A sum of squares for a Heisenberg magnet on a graph of six sites and nine bonds

Site i has spin sᵢ and spin vector Sᵢ (ħ = 1). Enclose the lowest eigenvalue E₀ of
  (a) H = 4S₁·S₂ + 2S₁·S₃ + 4S₁·S₄ + S₂·S₄ + 2S₂·S₅ + 4S₃·S₅ + 2S₃·S₆ + 2S₄·S₅ + S₅·S₆, with all spins 1/2
  (b) H = 3S₁·S₂ + S₁·S₃ + 3S₁·S₄ + S₂·S₄ + 3S₂·S₅ + 4S₃·S₅ + S₃·S₆ + 3S₄·S₅ + S₅·S₆, with all spins 1/2

Bounds are rounded outwards (lower ones down, upper ones up). Percentages come from the rounded numbers as printed.

(a) The aim is to write the energy as a constant plus squares A†A, whose means cannot be negative. Write [i j] for 4Sᵢ·Sⱼ. For spins ½, [i j]² = 3 − 2[i j] and [i j][j k] + [j k][i j] = 2[i k]. H is unchanged by the site permutation (2 4). Average the ground state over the group that this generates, and write ≃ between operators that then have equal means. Let K = 4H ≃ 8[1 2] + 2[1 3] + [2 4] + 4[2 5] + 4[3 5] + 2[3 6] + [5 6], and take
  A₁ = 5 + [2 5] + [3 5] + [4 5]
    A₁² = 34 + 8[2 5] + 8[3 5] + 8[4 5] + 2[2 3] + 2[2 4] + 2[3 4] ≃ 34 + 16[2 5] + 8[3 5] + 4[2 3] + 2[2 4]
  A₂ = 10 + 3[1 2] + [1 3] + 2[1 4]
    A₂² = 142 + 42[1 2] + 18[1 3] + 32[1 4] + 6[2 3] + 12[2 4] + 4[3 4] ≃ 142 + 74[1 2] + 18[1 3] + 10[2 3] + 12[2 4]
  A₃ = 3 + [3 5] + [3 6] + [5 6]
    A₃² = 18 + 6[3 5] + 6[3 6] + 6[5 6]
Let W = 30A₁² + 13A₂² + 40A₃², and compare it with the energy term by term:
operator | coefficient in W | in 120K
[1 2] | 13·74 = 962 | 960
[1 3] | 13·18 = 234 | 240
[2 4] | 30·2 + 13·12 = 216 | 120
[2 5] | 30·16 = 480 | 480
[3 5] | 30·8 + 40·6 = 480 | 480
[3 6] | 40·6 = 240 | 240
[5 6] | 40·6 = 240 | 120
[2 3] | 30·4 + 13·10 = 250 | 0
1 | 30·34 + 13·142 + 40·18 = 3586 | 0
So 120K ≃ W − 3586 − 2[1 2] + 6[1 3] − 96[2 4] − 120[5 6] − 250[2 3]. As ⟨W⟩ ≥ 0 and each bracket is −3 or 1, 4E₀ ≥ (−3586 − 2 − 18 − 96 − 120 − 250)/120 = −509/15 ≥ −33.9334.

For an upper bound, take 3a + 3b + c − d, where a = (1,2)(3,5)(4,6), b = (1,4)(2,5)(3,6), c = (1,3)(2,6)(4,5), d = (1,3)(2,4)(5,6) are products of singlets (↑↓ − ↓↑)/√2. Between two of them, Sᵢ·Sⱼ is −3/4 or 3/4 times the overlap if their bonds link i to j in an odd or even number of steps, and otherwise 0. So
  ⟨a|H|a⟩ = (3/4)(−4 − 4) = −6
  ⟨a|b⟩ = 1/4, ⟨a|H|b⟩ = (3/16)(−4 − 2 − 4 + 1 − 2 − 4 − 2 − 2 + 1) = −27/8
  ⟨a|c⟩ = 1/4, ⟨a|H|c⟩ = (3/16)(−4 − 2 − 4 + 1 − 2 − 4 − 2 − 2 + 1) = −27/8
  ⟨a|d⟩ = 1/4, ⟨a|H|d⟩ = (3/16)(−4 − 2 + 4 − 1 − 2 − 4 + 2 + 2 − 1) = −9/8
  ⟨b|H|b⟩ = (3/4)(−4 − 2 − 2) = −6
  ⟨b|c⟩ = 1/4, ⟨b|H|c⟩ = (3/16)(−4 − 2 − 4 + 1 − 2 − 4 − 2 − 2 + 1) = −27/8
  ⟨b|d⟩ = 1/4, ⟨b|H|d⟩ = (3/16)(4 − 2 − 4 − 1 − 2 + 4 − 2 + 2 − 1) = −3/8
  ⟨c|H|c⟩ = (3/4)(−2 − 2) = −3
  ⟨c|d⟩ = −1/2, ⟨c|H|d⟩ = (−3/8)(−2 − 1 + 2 − 2 − 1) = 3/2
  ⟨d|H|d⟩ = (3/4)(−2 − 1 − 1) = −3
and ⟨H⟩ = [9·(−6) + 18·(−27/8) + 6·(−27/8) − 6·(−9/8) + 9·(−6) + 6·(−27/8) − 6·(−3/8) − 3 − 2·(3/2) − 3]/[9 + 18·(1/4) + 6·(1/4) − 6·(1/4) + 9 + 6·(1/4) − 6·(1/4) + 1 − 2·(−1/2) + 1] = −279/34 ≤ −8.2058.

Hence −8.4834 ≤ E₀ ≤ −8.2058, a gap of 3.4% of the trial energy's depth below the spectrum's mean (at 0). Numerically (uncertified) E₀ ≈ −8.2129, so the lower bound has 97% of the slack.

(b) Average as before. Let K = 4H ≃ 6[1 2] + [1 3] + [2 4] + 6[2 5] + 4[3 5] + [3 6] + [5 6], and take
  A₁ = 9 + 2[1 2] + [1 3] + 2[1 4]
    A₁² = 108 + 28[1 2] + 16[1 3] + 28[1 4] + 4[2 3] + 8[2 4] + 4[3 4] ≃ 108 + 56[1 2] + 16[1 3] + 8[2 3] + 8[2 4]
  A₂ = 3 + [3 5] + [3 6] + [5 6]
    A₂² = 18 + 6[3 5] + 6[3 6] + 6[5 6]
  A₃ = 3 − 2[1 3] − 5[3 4]
    A₃² = 96 − 20[1 3] − 80[3 4] + 20[1 4] ≃ 96 − 20[1 3] − 80[2 3] + 20[1 2]
  A₄ = 5 + [2 5] + [3 5] + [4 5]
    A₄² = 34 + 8[2 5] + 8[3 5] + 8[4 5] + 2[2 3] + 2[2 4] + 2[3 4] ≃ 34 + 16[2 5] + 8[3 5] + 4[2 3] + 2[2 4]
Let W = 7A₁² + 12A₂² + 2A₃² + 27A₄²:
operator | in W | in 72K
[1 2] | 7·56 + 2·20 = 432 | 432
[1 3] | 7·16 + 2·(−20) = 72 | 72
[2 4] | 7·8 + 27·2 = 110 | 72
[2 5] | 27·16 = 432 | 432
[3 5] | 12·6 + 27·8 = 288 | 288
[3 6] | 12·6 = 72 | 72
[5 6] | 12·6 = 72 | 72
[2 3] | 7·8 + 2·(−80) + 27·4 = 4 | 0
1 | 7·108 + 12·18 + 2·96 + 27·34 = 2082 | 0
So 72K ≃ W − 2082 − 38[2 4] − 4[2 3]. Thus 4E₀ ≥ (−2082 − 38 − 4)/72 = −59/2 = −29.5.

For an upper bound, take 3a + 3b + 2c − d, where a = (1,2)(3,5)(4,6), b = (1,4)(2,5)(3,6), c = (1,3)(2,6)(4,5), d = (1,3)(2,5)(4,6). So
  ⟨a|H|a⟩ = (3/4)(−3 − 4) = −21/4
  ⟨a|b⟩ = 1/4, ⟨a|H|b⟩ = (3/16)(−3 − 1 − 3 + 1 − 3 − 4 − 1 − 3 + 1) = −3
  ⟨a|c⟩ = 1/4, ⟨a|H|c⟩ = (3/16)(−3 − 1 − 3 + 1 − 3 − 4 − 1 − 3 + 1) = −3
  ⟨a|d⟩ = 1/2, ⟨a|H|d⟩ = (3/8)(−3 − 1 − 3 − 4) = −33/8
  ⟨b|H|b⟩ = (3/4)(−3 − 3 − 1) = −21/4
  ⟨b|c⟩ = 1/4, ⟨b|H|c⟩ = (3/16)(−3 − 1 − 3 + 1 − 3 − 4 − 1 − 3 + 1) = −3
  ⟨b|d⟩ = 1/2, ⟨b|H|d⟩ = (3/8)(−1 − 3 − 3 − 1) = −3
  ⟨c|H|c⟩ = (3/4)(−1 − 3) = −3
  ⟨c|d⟩ = 1/2, ⟨c|H|d⟩ = (3/8)(−1 + 1 − 3 − 3 + 1) = −15/8
  ⟨d|H|d⟩ = (3/4)(−1 − 3) = −3
and ⟨H⟩ = [9·(−21/4) + 18·(−3) + 12·(−3) − 6·(−33/8) + 9·(−21/4) + 12·(−3) − 6·(−3) + 4·(−3) − 4·(−15/8) − 3]/[9 + 18·(1/4) + 12·(1/4) − 6·(1/2) + 9 + 12·(1/4) − 6·(1/2) + 4 − 4·(1/2) + 1] = −247/34 ≤ −7.2647.

Hence −7.375 ≤ E₀ ≤ −7.2647, a gap of 1.5% of the trial energy's depth below the spectrum's mean (at 0). Numerically E₀ ≈ −7.2812, so the lower bound has 85% of the slack.